Traces of powers of H for a cluster–Ising model on an open chain of three sites

Each site has a spin ½ with Pauli matrices X, Y, Z, and a string is a product of these. From symmetries and four moments of the spectrum, bound the lowest eigenvalue E₀ of
  (a) H = −X₁Z₂ − Z₁X₂Z₃ − Z₂X₃ + X₁X₂ − 2X₂X₃
  (b) H = −X₁Z₂ − Z₁X₂Z₃ − Z₂X₃ + 2X₁X₂ + X₂X₃
  (c) H = −X₁Z₂ − 4Z₁X₂Z₃ − Z₂X₃ − Z₁Z₂ − Z₂Z₃

Bounds are rounded outwards (lower ones down, upper ones up). Percentages come from the rounded numbers as printed.

(a) Let τ be the trace divided by 8, which picks out the constant term. Then τ(H) = 0 and τ(H²) = 1 + 1 + 1 + 1 + 4 = 8. The commuting pairs give
  2(−X₁Z₂)(−Z₁X₂Z₃) = 2Y₁Y₂Z₃
  2(−X₁Z₂)(−Z₂X₃) = 2X₁X₃
  2(−Z₁X₂Z₃)(−Z₂X₃) = 2Z₁Y₂Y₃
  2(X₁X₂)(−2X₂X₃) = −4X₁X₃
so H² = 8 + 2Y₁Y₂Z₃ − 2X₁X₃ + 2Z₁Y₂Y₃. Pairing equal strings, τ(H³) = 0 and τ(H⁴) = 8² + 2² + 2² + 2² = 76.

By Samuelson's inequality, a value taken by a fraction w of a list is within √(variance·(1/w − 1)) of its mean. With w = 1/8, E₀ ≥ −√(8·7) = −2√14 ≥ −7.4834.

The string Y₂ anticommutes with every term, so −E₀ is a level of equal multiplicity, and E₀² fills at least 1/4 of the spectrum of H². For H², the variance is τ(H⁴) − τ(H²)². Here the mean is 8 and the variance is 76 − 64 = 12. So E₀² ≤ 8 + √(12·3) = 14, and E₀ ≥ −√14 ≥ −3.7417.

The best mixed state proportional to (H − b)² has as its energy the lower root of τ(H²)x² − τ(H³)x − τ(H²)². From 8x² − 64 = 0, E₀ ≤ −2√2 ≤ −2.8284. To do better, take the state (unnormalized, with Z = 1 on ↑):
  5|↑↑↑⟩ + 4|↑↑↓⟩ + 5|↑↓↑⟩ + 3|↓↑↑⟩ − 5|↓↓↑⟩ + 2|↓↓↓⟩ on sites 1, 2 and 3, with ⟨X₁X₂⟩ = −1/26, ⟨X₁Z₂⟩ = ⟨Z₁X₂Z₃⟩ = 10/13, ⟨X₂X₃⟩ = 1/2, ⟨Z₂X₃⟩ = 15/26
This gives ⟨H⟩ = −10/13 − 10/13 − 15/26 − 1/26 − 2·(1/2) = −41/13 ≤ −3.1538.

Hence −3.7417 ≤ E₀ ≤ −3.1538, a gap of 19% of the trial energy's depth below the spectrum's mean (at 0). Numerically (uncertified) E₀ ≈ −3.1623, so the lower bound has 99% of the slack.

(b) Here τ(H²) = 1 + 1 + 1 + 4 + 1 = 8. The commuting pairs give
  2(−X₁Z₂)(−Z₁X₂Z₃) = 2Y₁Y₂Z₃
  2(−X₁Z₂)(−Z₂X₃) = 2X₁X₃
  2(−Z₁X₂Z₃)(−Z₂X₃) = 2Z₁Y₂Y₃
  2(2X₁X₂)(X₂X₃) = 4X₁X₃
so H² = 8 + 2Y₁Y₂Z₃ + 6X₁X₃ + 2Z₁Y₂Y₃. Pairing equal strings, τ(H³) = 0 and τ(H⁴) = 8² + 2² + 6² + 2² = 108.

With w = 1/8, E₀ ≥ −√(8·7) = −2√14 ≥ −7.4834.

The string Y₂ anticommutes with every term, so E₀² fills at least 1/4 of the spectrum of H². Here the mean is 8 and the variance is 108 − 64 = 44. So E₀² ≤ 8 + √(44·3) = 8 + 2√33, and E₀ ≥ −4.4147.

From 8x² − 64 = 0, E₀ ≤ −2√2 ≤ −2.8284. To do better, take the state:
  5|↑↑↑⟩ + 2|↑↑↓⟩ + 2|↑↓↑⟩ − 5|↑↓↓⟩ + 2|↓↑↑⟩ + 5|↓↑↓⟩ − 5|↓↓↑⟩ + 2|↓↓↓⟩ on sites 1, 2 and 3, with ⟨X₁X₂⟩ = ⟨X₂X₃⟩ = −21/29, ⟨X₁Z₂⟩ = ⟨Z₂X₃⟩ = ⟨Z₁X₂Z₃⟩ = 20/29
This gives ⟨H⟩ = −20/29 − 20/29 − 20/29 + 2·(−21/29) − 21/29 = −123/29 ≤ −4.2413.

Hence −4.4147 ≤ E₀ ≤ −4.2413, a gap of 4.1% of the trial energy's depth below the spectrum's mean (at 0). Numerically E₀ ≈ −4.2426, so the lower bound has over 99% of the slack.

(c) Here τ(H²) = 1 + 16 + 1 + 1 + 1 = 20. The commuting pairs give
  2(−X₁Z₂)(−4Z₁X₂Z₃) = 8Y₁Y₂Z₃
  2(−X₁Z₂)(−Z₂X₃) = 2X₁X₃
  2(−X₁Z₂)(−Z₂Z₃) = 2X₁Z₃
  2(−4Z₁X₂Z₃)(−Z₂X₃) = 8Z₁Y₂Y₃
  2(−Z₂X₃)(−Z₁Z₂) = 2Z₁X₃
  2(−Z₁Z₂)(−Z₂Z₃) = 2Z₁Z₃
so H² = 20 + 8Y₁Y₂Z₃ + 2X₁X₃ + 2X₁Z₃ + 8Z₁Y₂Y₃ + 2Z₁X₃ + 2Z₁Z₃. Pairing equal strings, τ(H³) = 0 and τ(H⁴) = 20² + 8² + 2² + 2² + 8² + 2² + 2² = 544.

With w = 1/8, E₀ ≥ −√(20·7) = −2√35 ≥ −11.8322.

The string Y₂ anticommutes with every term, so E₀² fills at least 1/4 of the spectrum of H². Here the mean is 20 and the variance is 544 − 400 = 144. So E₀² ≤ 20 + √(144·3) = 20 + 12√3, and E₀ ≥ −6.3863.

From 20x² − 400 = 0, E₀ ≤ −2√5 ≤ −4.4721. To do better, take the state:
  3|↑↑↑⟩ + 2|↑↑↓⟩ + 2|↑↓↑⟩ − 2|↑↓↓⟩ + 2|↓↑↑⟩ + 2|↓↑↓⟩ − 2|↓↓↑⟩ + 3|↓↓↓⟩ on sites 1, 2 and 3, with ⟨X₁Z₂⟩ = ⟨Z₂X₃⟩ = ⟨Z₁X₂Z₃⟩ = 20/21, ⟨Z₁Z₂⟩ = ⟨Z₂Z₃⟩ = 5/21
This gives ⟨H⟩ = −20/21 − 4·(20/21) − 20/21 − 5/21 − 5/21 = −130/21 ≤ −6.1904.

Hence −6.3863 ≤ E₀ ≤ −6.1904, a gap of 3.2% of the trial energy's depth below the spectrum's mean (at 0). Numerically E₀ ≈ −6.2056, so the lower bound has 92% of the slack.